Error bounds on the quadrupole moment Θ_xx of 1,4-dihydropyrazine

1,4-Dihydropyrazine, C₄H₆N₂, is the planar ring NH–CH–CH–NH–CH–CH, numbered 1 to 6 in that order. The ring atoms lie on a circle in the yz plane, with z pointing from its centre to N1 and numbers increasing from +z towards +y, and outside bonds are radial. Its bonds, and their symmetric copies, are N1–C2 = 1.41, C2–C3 = 1.35, N–H = 1.01 and C–H = 1.09 Å. Ĥ is the Coulomb Hamiltonian of 8 π electrons (36 more are frozen) in 6 orbitals: π₁² π₂² π₃² π₄² of Hartree–Fock (RHF) in cc-pVDZ, and the 2 virtual π combinations closest to the STO-3G space. Its rounded integrals define a finite-basis problem, not the continuum one. Energies are in mEh, with totals counted from E(RHF) = −263.808 Eh. The Fock levels are π₁ −551 (25% each on N1 and N4), π₂ −456 (42% each on N1 and N4), π₃ −362, π₄ −208 (25% each on N1 and N4), π₅ 277 and π₆ 390. Percentages are uncertified weights of orbitals on atoms and, below, of vectors in excitations i → a of the RHF determinant (only the largest are listed).

ψ is the lowest of 33 ¹Ag states (in D₂h), and A is the quadrupole moment Θ_xx, ½Σq(3x² − r²) over all charges q, about the centre of nuclear charge (in ea₀²). Operators are projected on these states. Enclose ⟨A⟩ in ψ from the means E, a and standard deviations σ, Δ of Ĥ, A in trial states φ: the normalized Møller–Plesset wavefunctions through a given order. A sharp floor under the second level may be used. Bounds are rounded outwards. Widths are taken from the printed bounds; other table entries, intermediate steps and diagnostics use unrounded values.

As an exception, ratios quoted in the text come from the printed numbers. Bounds on sin θ are rounded up, and the worst-case cos θ down.

The one-electron matrix of A has the rounded eigenvalues 1.419, 1.948, 2.244, 2.805, 2.862, 3.107, and the nuclei and frozen electrons add −26.185. Filling the unrounded ones from either end with 4 pairs gives A₋ = −9.36 ≤ A ≤ A₊ = −4.15. Shell by shell, RHF gives −26.185 (nuclei and frozen electrons) + 2×1.669 (π₁) + 2×2.319 (π₂) + 2×1.948 (π₃) + 2×2.555 (π₄) ≈ −9.20. The determinant's Δ² = 2×0.243² (π₂ → π₆) ≈ 0.34², and its σ² = 203² is 31% π₃ π₄ → π₅ π₆, 16% π₁ π₃ → π₅ π₆ and 15% π₃² → π₅². The second ¹Ag level (55% π₄² → π₅²), rounded down, is β = 315. A verified Cholesky factorization of Ĥ − β plus a rank-one term proves that only ψ lies below it (this step needs the whole matrix, and is not timed below).

Write ψ = φ cos θ + χ sin θ, with χ ⊥ φ. Any admixture of levels above β adds to the spread of φ's energy, so (Temple, Eckart) tan θ ≤ σ/(β − E), which for order 1 is 86.98/(315 + 42.5): at worst, sin θ = 0.2365 and cos θ = 0.9716. If B ⪰ 0 has mean b in φ, Cauchy–Schwarz gives ⟨B⟩ ≥ ⟨ψ|B|φ⟩²/b ≥ (b cos θ − Δ sin θ)²/b for a positive bracket (Weinhold). Here a = −9.161 and Δ = 0.4544. For B = A + 9.36 the bracket is 0.199×0.9716 − 0.4544×0.2365 = 0.086, so ⟨A⟩ ≥ −9.36 + 0.086²/0.199 ≈ −9.33. For B = −4.15 − A the bracket is 5.011×0.9716 − 0.4544×0.2365 = 4.761, so ⟨A⟩ ≤ −4.15 − 4.761²/5.011 ≈ −8.67.

The same steps for each trial state, with the milliseconds taken to find it, give:
φ | dimension | ms | E | σ | a | Δ | sin θ ≤ | lower | upper
RHF | 1 | <0.1 | 0.0 | 203 | −9.204 | 0.343 | 0.542 | A₋ | −7.41
order 1 | 16 | 0.1 | −42.5 | 87.0 | −9.161 | 0.454 | 0.237 | −9.33 | −8.67
order 2 | 33 | 0.1 | −50.4 | 40.6 | −9.119 | 0.548 | 0.111 | −9.23 | −8.93
order 3 | 33 | 0.2 | −52.0 | 20.2 | −9.094 | 0.594 | 0.0551 | −9.16 | −9.01
order 4 | 33 | 0.2 | −52.4 | 10.1 | −9.081 | 0.614 | 0.0276 | −9.115 | −9.043
order 6 | 33 | 0.2 | −52.5 | 2.28 | −9.074 | 0.628 | 0.00621 | −9.082 | −9.065
order 8 | 33 | 0.3 | −52.5 | 0.425 | −9.0722 | 0.630 | 0.00116 | −9.0737 | −9.0707

The RHF value, −9.20413, is first excluded by order 3, and order 8 proves that correlation in this space raises ⟨A⟩ by 0.1304 to 0.1335 ea₀². The width at order 8 is 2.3% of 0.132, the distance from RHF's −9.204 to the uncertified true −9.072.

Diagonalization (uncertified) gives E₀ = −52.53 and ⟨A⟩ = −9.07213, and locates the slack. For some of the trial states, the table compares the bound on sin θ that an exact E₀ would allow with the true value, and then shows what the error χ is made of and how much it changes ⟨A⟩:
φ | E − E₀ | Eckart's √((E − E₀)/(β − E₀)) | true sin θ | χ | cosine of χ and (A − a)φ | linear term, sin 2θ ⟨χ, Aφ⟩ | ⟨A⟩ − a
order 1 | 10 | 0.17 | 0.12 | 90% doubles | 0.56 | 0.060 | 0.088
order 2 | 2.1 | 0.077 | 0.055 | 79% doubles | 0.67 | 0.040 | 0.046
order 3 | 0.48 | 0.037 | 0.026 | 68% doubles | 0.66 | 0.020 | 0.021
order 4 | 0.11 | 0.018 | 0.012 | 59% doubles | 0.62 | 0.0090 | 0.0093
order 6 | 0.0047 | 0.0036 | 0.0024 | 49% quadruples | 0.47 | 0.0014 | 0.0014

At order 2, the bound on sin θ is 2.0 times the truth: it allows for an error only 368 above E₀, while the root-mean-square excitation is 740.

With order 8's sin θ ≤ 0.00116, other observables are bounded too:
observable | range | RHF | a | Δ | lower | upper
occupation of π₅, the number of electrons in that orbital | [0, 2] | 0 | 0.0760 | 0.339 | 0.0752 | 0.0769
kinetic energy, ½Σp² over the 8 active electrons (in Eh) | [10.39, 15.55] | 10.6735 | 10.8148 | 0.758 | 10.8130 | 10.8166